Quantum bond vibrations in an acyclic C₁₂H₁₄²⁺ skeleton

In a Su–Schrieffer–Heeger model without Coulomb terms, 10 π electrons in all, each of spin ½, move on 12 carbon atoms, bonded along 1–2–3–4–5–6–7, 3–12, 4–9–10–11, 5–8. The one-electron matrix h has −t on each of the 11 bonds, and each t is the coordinate of its own untruncated oscillator, with the potential (t − 1)²/κ and the quantum ω. In units of an unstrained bond's hopping, κ = 1 and ω = 0.2. Enclose the ground energy E, counted from the free oscillators' zero-point energy.

Bounds are rounded outwards (lower ones down, upper ones up), and both terms of a bond's energy are rounded so as to lower it. The tables' gaps come from the printed numbers.

At t = 1, det(x + h) = (x² − x − 1)(x² + x − 1)(x⁸ − 8x⁶ + 17x⁴ − 10x² + 1). The occupied Hückel levels are −2.232, −1.618, −1.464, −0.865, −0.618, which before rounding give −13.595. A Lewis structure that doubles 1–2, 3–12, 4–9, 5–8, 6–7, at t = 2, gives E ≤ −5·3 = −15.

At any geometry the electrons' energy is at least −tr|X| − 2μ, with X = h − μ, and tr|X| ≤ tr(A + XA⁻¹X)/2 for every matrix A > 0. That is quadratic in the t's, so H lies above a set of softened harmonic oscillators. For μ = 0 and a diagonal A, each atom adds −A/2. A bond gains −ct², with c the mean of 1/A on its two atoms, and its ground energy is −c/(1 − κc) + (ω/2)(√(1 − κc) − 1).
A = 2.4, as in McClelland's bound, gives E ≥ −12·1.2 − 11(0.7143 + 0.0237) = −22.518. Better, take A = 1.9 on the five atoms with one bond, 2.5 on the four atoms with two bonds and 2.8 on the three atoms with three bonds:
three bonds of type 1–2: c = 44/95, 1 − κc = 51/95, energy −0.8628 − 0.0268
two bonds of type 1–3: c = 235/532, 1 − κc = 297/532, energy −0.7913 − 0.0253
one bond of type 2–2: c = 2/5, 1 − κc = 3/5, energy −0.6667 − 0.0226
three bonds of type 2–3: c = 53/140, 1 − κc = 87/140, energy −0.6092 − 0.0212
two bonds of type 3–3: c = 5/14, 1 − κc = 9/14, energy −0.5556 − 0.0199
So E ≥ −(5·1.9 + 4·2.5 + 3·2.8)/2 − 3·0.8896 − 2·0.8166 − 1·0.6893 − 3·0.6304 − 2·0.5755 = −21.9835.

From above, relaxing the bonds to t = 1 + κp, with p the bond order, moves the levels to −3.40, −2.63, −2.43, −1.67, −1.30, at an elastic cost of 4.674. From the unrounded levels, that determinant gives E ≤ −18.181, and mixing in states with one phonon and one electron–hole pair gives E ≤ −18.274 (30 ms). The unrounded levels' HOMO–LUMO gap goes from 0.264 to 0.733. The tables give upper minus lower bound relative to the upper bound's gain over Hückel, here 4.679. The choice A = |X|, with μ at the Fermi level, makes the inequality exact at one geometry. At the relaxed one its diagonal is 1.85, 2.25, 2.52, 2.31, 2.52, 2.25, 1.85, 1.61, 2.01, 2.32, 1.60, 1.61. The first two rows are worked above, and the last bound is a separate certificate with a full matrix A.
A | E ≥ | gap
a number | −22.518 | 91%
by number of bonds | −21.9835 | 79%
|X| with every t ≈ 1.61 | no bound: the oscillators are unstable | undefined
|X| at the relaxed geometry | no bound: the oscillators are unstable | undefined
optimized (30 ms) | −18.774 | 11%

The optimized A leaves frequencies of 0.32, 0.32, 0.35, 0.46, 0.46, 0.52, 0.60, 0.67, 0.72, 0.75, 0.77 times ω. Against the determinant it loses 0.593, 14% of that in the potential's minimum and 86% in zero-point energy, while the phonon admixture gains 0.093. Uncertified:
bonds | Hückel p | relaxed t | mean t in the lower bound
1–2, 6–7 | 0.89 | 1.94 | 1.87
2–3, 5–6 | 0.43 | 1.32 | 1.37
3–4, 4–5 | 0.50 | 1.51 | 1.45
3–12, 5–8 | 0.68 | 1.75 | 1.70
4–9 | 0.47 | 1.36 | 1.48
9–10 | 0.64 | 1.68 | 1.59
10–11 | 0.70 | 1.67 | 1.73

one change | range of relaxed t | E ≥, relaxed A | E ≥, optimized A | E ≤ | gap
ω = 0.03 | as above | unstable | −18.301 | −18.196 | 2.3%
ω = 0.3 | as above | unstable | −19.018 | −18.313 | 15%
ω = 0.5 | as above | unstable | −19.464 | −18.382 | 23%
ω = 1 | as above | unstable | −20.442 | −18.517 | 39%
κ = 0.1 | 1.04 to 1.09 | −14.138 | −14.133 | −14.060 | 16%
κ = 0.2 | 1.08 to 1.18 | −14.675 | −14.661 | −14.525 | 15%
κ = 0.3 | 1.12 to 1.27 | −15.208 | −15.183 | −14.990 | 14%
κ = 1.2 | 1.36 to 2.14 | unstable | −19.798 | −19.221 | 10%
κ = 1.5 | 1.41 to 2.44 | unstable | −21.343 | −20.649 | 9.8%